Building a superpotential for a power plus a logarithm, one function at a time

In the continuum in three dimensions, H = −∇² + V(r) (ħ = 1, mass ½), with V(r) = r² − 15 ln r. Bound the lowest level E with ℓ = 3 and with ℓ = 6 by factorizing H. Errors are relative to the kinetic energy.

Bounds are rounded outwards (lower ones down, upper ones up). Errors come from the printed numbers, unless stated otherwise.

For ℓ = 3 and any φ(r), let A = d/dr − 4/r + φ. On reduced radial functions H = A†A + L, where L = V + φ′ + 8φ/r − φ², so E ≥ inf L (Barta), as A†A ≥ 0. If the solution of Au = 0 has a finite norm and energy, it gives the upper bound ⟨L⟩. Maximizing inf L is a convex problem. Of 33 candidate terms, each step adds the one that does best and can be rounded and proved in interval arithmetic, with near ties going to the shorter formula. A few of the others, picked by rank, are compared with it, using unrounded and uncertified optima. The tables give each step's bounds, L at a few radii, and the time to round and prove the lower bound. Errors are measured from the middle of the node count's interval.

1. Alone, r leaves an error of 30%. Using r/√(100 + r²) instead would make it 1.1 times as large, and using r/(100 + r²) instead would make it 1.1 times as large. With φ = 0.5r, L = 4.5 + 0.75r² − 15 ln r ≥ −5.27, tightest at r ≈ 3.2. Here u = r⁴ exp(−0.25r²).
2. Adding r/(4 + r²) removes 98% of the error. That gain would be 96% as large with r e^(−0.5r), under 1% with e^(−r) and under 1% with a constant. With φ = 0.906r − 6.203r/(4 + r²), L = 8.154 + 0.179164r² − 15 ln r − 55.827/(4 + r²) + 11.239836r²/(4 + r²) − 26.071209r²/(4 + r²)² ≥ −4.618, tightest at r ≈ 2.7 and 3.9. Here u = r⁴ (4 + r²)^(3.1015) exp(−0.453r²).
3. Adding r/(1 + r²) removes 44% of the error. That gain would be 93% as large with r e^(−r²), under 1% with e^(−r) and under 1% with a constant. With φ = 0.89r − 5.1r/(4 + r²) − 0.71r/(1 + r²), L = 8.01 + 0.2079r² − 15 ln r − 6.39/(1 + r²) + 1.2638r²/(1 + r²) − 45.9/(4 + r²) + 9.078r²/(4 + r²) + 0.9159r²/(1 + r²)² − 7.242r²/((1 + r²)(4 + r²)) − 15.81r²/(4 + r²)² ≥ −4.6115, tightest at r ≈ 2.4 and 3.6.
4. Adding r e^(−r) removes 97% of the error. That gain would be 96% as large with r/(25 + r²). With φ = 0.9337r − 3.82r/(4 + r²) − 3.1084r/(1 + r²) + 1.9529r e^(−r), φ′ = 0.9337 + 3.82(2 + r)(r − 2)/(4 + r²)² + 3.1084(1 + r)(r − 1)/(1 + r²)² + 1.9529(1 − r)e^(−r) and L ≥ −4.60347, tightest at r ≈ 1.9, 2.9 and 3.8.
5. Adding r e^(−0.25r²) removes 56% of the error. That gain would be 52% as large with r/√(4 + r²). With φ = 0.943r − 3.674r/(4 + r²) − 3.5706r/(1 + r²) + 2.5976r e^(−r) − 0.0607r e^(−0.25r²), φ′ = 0.943 + 3.674(2 + r)(r − 2)/(4 + r²)² + 3.5706(1 + r)(r − 1)/(1 + r²)² + 2.5976(1 − r)e^(−r) + 0.03035(r² − 2)e^(−0.25r²) and L ≥ −4.60331, tightest at r ≈ 2.1, 3.1 and 4.2.

A validated node count gives −4.60318528 < E < −4.60318527, with a kinetic energy near 2.22.
step | lower | error | upper | error | L(2) | L(2.5) | L(3.1) | L(3.7) | L(5) | time
1 | −5.27 | 30% | −4.36 | 11% | −2.90 | −4.56 | −5.26 | −4.86 | −0.89 | 5 ms
2 | −4.618 | 0.67% | −4.60257 | 0.028% | −4.514 | −4.614 | −4.613 | −4.616 | −4.519 | 30 ms
3 | −4.6115 | 0.37% | −4.60306 | 0.0056% | −4.5868 | −4.6103 | −4.6073 | −4.6105 | −4.398 | 90 ms
4 | −4.60347 | 0.013% | −4.60318445 | 0.000037% | −4.60332 | −4.60323 | −4.60343 | −4.60343 | −4.5859 | 0.2 s
5 | −4.60331 | 0.0056% | −4.60318462 | 0.000030% | −4.60326 | −4.60329 | −4.60330 | −4.60327 | −4.60091 | 0.2 s

Refitting without one term multiplies the final unrounded error by 830 (r), 340 (r/(4 + r²)), 13 (r/(1 + r²)), 7.1 (r e^(−r)) and 2.4 (r e^(−0.25r²)). At step 5 the dual optimum (uncertified), the lowest-energy distribution that these terms can't rule out, puts probabilities 0.18, 0.70 and 0.12 at r ≈ 2.12, 3.11 and 4.20. Its ⟨r⟩ ≈ 3.06 and ⟨V⟩ ≈ −6.83 compare with the true 3.07 and −6.82.

For ℓ = 6, L = V + φ′ + 14φ/r − φ².

1. Alone, r leaves an error of 9.5%. Using r/√(100 + r²) instead would make it 1.2 times as large, and using r/(100 + r²) instead would make it 1.3 times as large. With φ = 0.6r, L = 9 + 0.64r² − 15 ln r ≥ −1.96, tightest at r ≈ 3.4. Here u = r⁷ exp(−0.3r²).
2. Adding r e^(−0.5r) removes 98% of the error. That gain would be 99.7% as large with r/(4 + r²). With φ = 0.859r − 1.4233r e^(−0.5r), L = 12.885 + 0.262119r² − 15 ln r − 21.3495e^(−0.5r) + 0.71165r e^(−0.5r) + 2.4452294r²e^(−0.5r) − 2.02578289r²e^(−r) ≥ −1.5199, tightest at r ≈ 3.0 and 4.3. Here u = r⁷ exp(−0.4295r² − 5.6932e^(−0.5r) − 2.8466r e^(−0.5r)).
3. Adding r/(1 + r²) removes 43% of the error. That gain would be 80% as large with r/√(1 + r²). With φ = 6r/7 − 1.2r e^(−0.5r) − 0.5004r/(1 + r²), L = 90/7 + 13r²/49 − 15 ln r − 18e^(−0.5r) + 0.6r e^(−0.5r) + 72r²e^(−0.5r)/35 − 7.506/(1 + r²) + 3753r²/(4375(1 + r²)) − 1.44r²e^(−r) − 1.20096r²e^(−0.5r)/(1 + r²) + 0.75039984r²/(1 + r²)² ≥ −1.517, tightest at r ≈ 2.7 and 3.9.

A validated node count gives −1.5131668 < E < −1.5131667, with a kinetic energy near 4.68.
step | lower | error | upper | error | L(2) | L(2.9) | L(3.4) | L(4) | L(5) | time
1 | −1.96 | 9.5% | −1.431 | 1.8% | 1.16 | −1.59 | −1.96 | −1.55 | 0.86 | 6 ms
2 | −1.5199 | 0.14% | −1.513084 | 0.0018% | −1.293 | −1.5187 | −1.5174 | −1.5184 | −1.4873 | 30 ms
3 | −1.517 | 0.082% | −1.513147 | 0.00042% | −1.4599 | −1.5161 | −1.5144 | −1.5167 | −1.4350 | 80 ms

At step 3 the dual optimum (uncertified), the lowest-energy distribution that these terms can't rule out, puts probabilities 0.41 and 0.59 at r ≈ 2.8 and 3.9. Its ⟨r⟩ ≈ 3.45 and ⟨V⟩ ≈ −6.19 compare with the true 3.45 and −6.19.

These factorizations alone put the excitation energy between 3.0861 and 3.0902.